Bounds on the charge dispersion of a superconducting island with Josephson energy −5 cos φ − 6 cos 6φ

A superconducting island has H = 4(n − g)² + V in units of its charging energy e²/2C, with V = −5 cos φ − 6 cos 6φ. The phase φ has period 2π, and n = −i d/dφ counts Cooper pairs, with no cut-off. The offset charge is g. Bound the charge dispersion, Δ, which is the ground energy at g = ½ minus that at g = 0.

Bounds, including derived ones, are rounded outwards (lower ones down, upper ones up). The relative width of Δ's interval comes from the printed numbers.

Gauging g away makes ψ periodic at g = 0 and antiperiodic at g = ½. Let E₀ be the lowest periodic level, and E₊ and E₋ the lowest even and odd antiperiodic ones, so that Δ = min(E₊, E₋) − E₀. In z = cos φ, V = −192z⁶ + 288z⁴ − 108z² − 5z + 6. Each of these states has the sign of a known function G, so μₜ = ∫zᵗ Gψ dφ are moments of a positive measure (Handy and Bessis). Write (H − E)Gh = GR, with primes for d/dz. Then ∫GRψ = 0 for h = zᵗ is their recursion, and their Hankel minors are nonnegative.
For E₀, with G = 1 and μ₀ = 1:
  R = (4z² − 4)h″ + 4zh′ + (−192z⁶ + 288z⁴ − 108z² − 5z + 6 − E)h
  −192μₜ₊₆ + 288μₜ₊₄ − 108μₜ₊₂ − 5μₜ₊₁ + [2(2t² + 3) − E]μₜ − 4t(t − 1)μₜ₋₂ = 0
  μ₆ = (6 − E − 5μ₁ − 108μ₂ + 288μ₄)/192
  μ₇ = (10μ₁ − Eμ₁ − 5μ₂ − 108μ₃ + 288μ₅)/192
  μ₈ = (2 − 3E − 15μ₁ − 280μ₂ − 2Eμ₂ − 10μ₃ + 648μ₄)/384
  μ₄μ₆ − μ₅² = (6μ₄ − Eμ₄ − 5μ₁μ₄ − 108μ₂μ₄ + 288μ₄² − 192μ₅²)/192 ≥ 0
For E₊, with G = cos(φ/2) and μ₀ = 1:
  R = (4z² − 4)h″ + (8z − 4)h′ + (−192z⁶ + 288z⁴ − 108z² − 5z + 7 − E)h
  −192μₜ₊₆ + 288μₜ₊₄ − 108μₜ₊₂ − 5μₜ₊₁ + [(4t² + 4t + 7) − E]μₜ − 4tμₜ₋₁ − 4t(t − 1)μₜ₋₂ = 0
  μ₆ = (7 − E − 5μ₁ − 108μ₂ + 288μ₄)/192
  μ₇ = (−4 + 15μ₁ − Eμ₁ − 5μ₂ − 108μ₃ + 288μ₅)/192
  μ₈ = (5 − 3E − 31μ₁ − 262μ₂ − 2Eμ₂ − 10μ₃ + 648μ₄)/384
  μ₄μ₆ − μ₅² = (7μ₄ − Eμ₄ − 5μ₁μ₄ − 108μ₂μ₄ + 288μ₄² − 192μ₅²)/192 ≥ 0
For E₋, with G = sin(φ/2) and μ₀ = 1:
  R = (4z² − 4)h″ + (8z + 4)h′ + (−192z⁶ + 288z⁴ − 108z² − 5z + 7 − E)h
  −192μₜ₊₆ + 288μₜ₊₄ − 108μₜ₊₂ − 5μₜ₊₁ + [(4t² + 4t + 7) − E]μₜ + 4tμₜ₋₁ − 4t(t − 1)μₜ₋₂ = 0
  μ₆ = (7 − E − 5μ₁ − 108μ₂ + 288μ₄)/192
  μ₇ = (4 + 15μ₁ − Eμ₁ − 5μ₂ − 108μ₃ + 288μ₅)/192
  μ₈ = (5 − 3E + μ₁ − 262μ₂ − 2Eμ₂ − 10μ₃ + 648μ₄)/384
  μ₄μ₆ − μ₅² = (7μ₄ − Eμ₄ − 5μ₁μ₄ − 108μ₂μ₄ + 288μ₄² − 192μ₅²)/192 ≥ 0

An h with R > 0 contradicts this, and so excludes E. For G = 1 and E = −2.5,
  h = z⁸ + 10z⁷ + 13z⁶ − 13z⁵ − 20.5z⁴ + 3.7z³ + 10.1z² + 9.3z + 9.7
  h′ = 8z⁷ + 70z⁶ + 78z⁵ − 65z⁴ − 82z³ + 11.1z² + 20.2z + 9.3
  h″ = 56z⁶ + 420z⁵ + 390z⁴ − 260z³ − 246z² + 22.2z + 20.2
  R = −192z¹⁴ − 1920z¹³ − 2208z¹² + 5376z¹¹ + 7572z¹⁰ − 5539.4z⁹ − 9032.7z⁸ + 2664z⁷ + 5083.9z⁶ − 709.2z⁵ − 1361.95z⁴ + 149.75z³ + 137.35z² − 21.05z + 1.65
R is positive for −1 < z < 1, with minimum 0.11 at z ≈ −0.657. As h > 0 too, the local energy E + R/h exceeds E, and E₀ > −2.5 (Barta).
For G = 1 and E = −2.1,
  h = −z⁸ − 6z⁷ − 7z⁶ + 7.6z⁵ + 12z⁴ − 1.87z³ − 6.2z² − 6z − 5.7
  h′ = −8z⁷ − 42z⁶ − 42z⁵ + 38z⁴ + 48z³ − 5.61z² − 12.4z − 6
  h″ = −56z⁶ − 252z⁵ − 210z⁴ + 152z³ + 144z² − 11.22z − 12.4
  R = 192z¹⁴ + 1152z¹³ + 1056z¹² − 3187.2z¹¹ − 4212z¹⁰ + 3200.84z⁹ + 5168.3z⁸ − 1396.96z⁷ − 2865.9z⁶ + 243.52z⁵ + 742.55z⁴ − 11.467z³ − 79.82z² + 0.78z + 3.43
R is positive for −1 < z < 1, with minimum 0.11 at z ≈ 0.692. Here h < 0, so the local energy E + R/h is below E, and E₀ < −2.1.
For G = cos(φ/2) and E = −3,
  h = z⁶ − 1.4z⁴ − 0.1z³ + 0.7z² + 0.06z + 0.62
  h′ = 6z⁵ − 5.6z³ − 0.3z² + 1.4z + 0.06
  h″ = 30z⁴ − 16.8z² − 0.6z + 1.4
  R = −192z¹² + 556.8z¹⁰ + 19.2z⁹ − 645.6z⁸ − 45.32z⁷ + 411.76z⁶ + 11.08z⁵ − 142.54z⁴ + 6.62z³ + 24.94z² − 5.22z + 0.36
R is positive for −1 < z < 1, with minimum 0.072 at z ≈ 0.805. Also h > 0, so E₊ > −3.
For G = cos(φ/2) and E = −2,
  h = −z⁸ − 100z⁷ − 200z⁶ + 100z⁵ + 306z⁴ − 132z² − 107z − 157
  h′ = −8z⁷ − 700z⁶ − 1200z⁵ + 500z⁴ + 1224z³ − 264z − 107
  h″ = −56z⁶ − 4200z⁵ − 6000z⁴ + 2000z³ + 3672z² − 264
  R = 192z¹⁴ + 19200z¹³ + 38112z¹² − 48000z¹¹ − 116244z¹⁰ + 39605z⁹ + 135275z⁸ − 12524z⁷ − 73796z⁶ + 2154z⁵ + 18274z⁴ − 680z³ − 1553z² + 22z + 71
R is positive for −1 < z < 1, with minimum 5.6 at z ≈ 0.681. Here h < 0, so the local energy E + R/h is below E, and E₊ < −2.
Together these prove only E₊ − E₀ < 0.5. The table has the best bounds found as more moments are used, each with an exactly checked h. Diagonalization guides the search for E.

moments up to | E₀ | E₊ | E₋ | Δ | seconds
z⁶ | [−11.1, 10.4] | [−10.1, 11.4] | [−10.1, 11.4] | ≤ 22.5 | 0.1
z⁸ | [−8.3, 3.9] | [−8.2, 4.0] | [−3.8, 8.6] | ≤ 12.3 | 0.1
z¹⁰ | [−8.2, 3.9] | [−7.8, 3.9] | [−3.4, 8.2] | ≤ 12.1 | 0.1
z¹² | [−3.5, 0.6] | [−2.8, −1.0] | [0.6, 3.6] | ≤ 2.5 | 0.2
z¹⁶ | [−2.42, −2.15] | [−2.33, −2.08] | [2.24, 2.48] | ≤ 0.34 | 0.2
z²⁰ | [−2.2834, −2.2818] | [−2.2075, −2.2059] | [2.3619, 2.3635] | [0.0743, 0.0775] | 0.4
z²⁴ | [−2.28272, −2.28248] | [−2.206748, −2.206680] | [2.36259, 2.36276] | [0.075732, 0.076040] | 0.5
z²⁸ | [−2.2826042, −2.2826006] | [−2.2067173, −2.2067144] | [2.3626810, 2.3626840] | [0.0758833, 0.0758898] | 0.9

The last interval for Δ has a width of 8.6×10⁻⁵ times its midpoint. At g = ½ the ground state is even about φ = 0 in this gauge, and the first excitation energy lies in [4.5693954, 4.5694013].

The same method gives Δ as the capacitance is scaled, with V and the unit of energy kept.

factor | Δ
0.5 | [0.52700, 0.52771]
1 | [0.0758833, 0.0758898]
2 | [0.00468566, 0.00468588]
3 | [0.0005236784, 0.0005236798]